The spinless Salpeter equation for a particle of mass 1 in the Pöschl–Teller well

In the continuum in three dimensions (ħ = c = 1), H = √(p² + 1) + V(r), with V = −1.2 sech²(0.5r). Bound the lowest level E for ℓ = 0 and 1. Gaps are relative to the binding energy below 1.

Bounds are rounded outwards (lower ones down, upper ones up). Gaps and other percentages come from the printed numbers.

Two local substitutes for the root give lower bounds. One is Herbst's inequality, which in the sector ℓ is |p| ≥ C/r with C = 2Γ(ℓ/2 + 1)²/Γ(ℓ/2 + ½)². It's applied after √(p² + 1) ≥ s|p| + √(1 − s²) for any s in [0, 1]. The other uses that the square root is operator monotone: for any φ(r), 1 + p² ≥ M = 1 + φ′ + (2ℓ + 2)φ/r − φ², so H ≥ V + √M if M ≥ 0. From above, the root lies below each tangent (1 + p² + μ²)/(2μ), which gives a Schrödinger operator, and Ritz's method can take it exactly in momentum space. All bounds are proved in interval arithmetic. Brackets show the gap to the best bound on the other side.

For ℓ = 0, where the binding energy is about 0.402 (uncertified):
- With C = 2/π and s = 0.57, V + 0.57C/r ≥ −0.5837, with its minimum at r ≈ 0.93, and the mass adds about 0.8216, so E ≥ 0.237 (90%).
- φ = 3.3r/(4 + r²) gives M = 1 + 9.9/(4 + r²) − 17.49r²/(4 + r²)² and E ≥ 0.539 (15%), tightest at r ≈ 1.5.
- φ = 2.1r/(4 + r²) + 6.08r/(25 + r²) gives M = 1 + 6.3/(4 + r²) + 18.24/(25 + r²) − 8.61r²/(4 + r²)² − 25.536r²/((25 + r²)(4 + r²)) − 49.1264r²/(25 + r²)² and E ≥ 0.585 (3.2%), tightest at r ≈ 1.3 and 4.1.
- The best φ solves a Klein–Gordon problem: a validated node count shows 1 + p² ≥ max(0.5921 − V, 0)², so E ≥ 0.5921 (1.5%).
- The nonrelativistic tangent μ = 1 adds 1 to the level of p²/2 + V, at most −0.33557, so E ≤ 0.6645 (18%).
- The tangent μ = 1.32 adds about 1.03879 to the level of p²/2.64 + V, at most −0.41551, so E ≤ 0.6233 (7.8%).
- The radial function e^(−0.93r) has ⟨V⟩ ≈ −0.70672 and ⟨p²⟩ = 0.8649, so Jensen's inequality would put its kinetic term below 1.36562. Its momentum density, ∝ p²/(p² + 0.8649)⁴, gives about 1.31803, so E ≤ 0.6114 (4.8%).
- Polynomials of 4, 6 and 8 terms times e^(−2r) give E ≤ 0.599138, 0.597986 and 0.597963 (1.1 s).
So 0.5921 ≤ E ≤ 0.597963, a gap of 1.5%. The last Ritz step gained 0.39% of that.

For ℓ = 1, where the binding energy is about 0.0541 (uncertified):
- With C = π/2 and s = 0.69, V + 0.69C/r ≥ 0, with its minimum at r → ∞, and the mass adds about 0.72381, so E ≥ 0.723 (412%).
- φ = 3.6r/(4 + r²) gives M = 1 + 18/(4 + r²) − 20.16r²/(4 + r²)² and E ≥ 0.9057 (75%), tightest at r ≈ 2.1.
- φ = 2.7r/(4 + r²) + 3.23r/(25 + r²) gives M = 1 + 13.5/(4 + r²) + 16.15/(25 + r²) − 12.69r²/(4 + r²)² − 17.442r²/((25 + r²)(4 + r²)) − 16.8929r²/(25 + r²)² and E ≥ 0.9344 (22%), tightest at r ≈ 1.9 and 6.4.
- The best φ gives E ≥ 0.9432 (5.3%).
- The nonrelativistic tangent μ = 1 adds 1 to the level of p²/2 + V, at most −0.00393, so E ≤ 0.9961 (98%).
- The tangent μ = 1.31 adds about 1.03668 to the level of p²/2.62 + V, at most −0.06690, so E ≤ 0.9698 (49%).
- The radial function r e^(−0.93r) has ⟨V⟩ ≈ −0.38747 and ⟨p²⟩ = 0.8649, so Jensen's inequality would put its kinetic term below 1.36562. Its momentum density, ∝ p⁴/(p² + 0.8649)⁶, gives about 1.33651, so E ≤ 0.9491 (11%).
- Polynomials of 4, 6 and 8 terms times r e^(−r) give E ≤ 0.946453, 0.946081 and 0.946081 (0.9 s).
So 0.9432 ≤ E ≤ 0.946081, a gap of 5.3%. The last Ritz step gained under 0.1% of that.

The step from ℓ = 0 to ℓ = 1 is therefore between 0.3452 and 0.3540.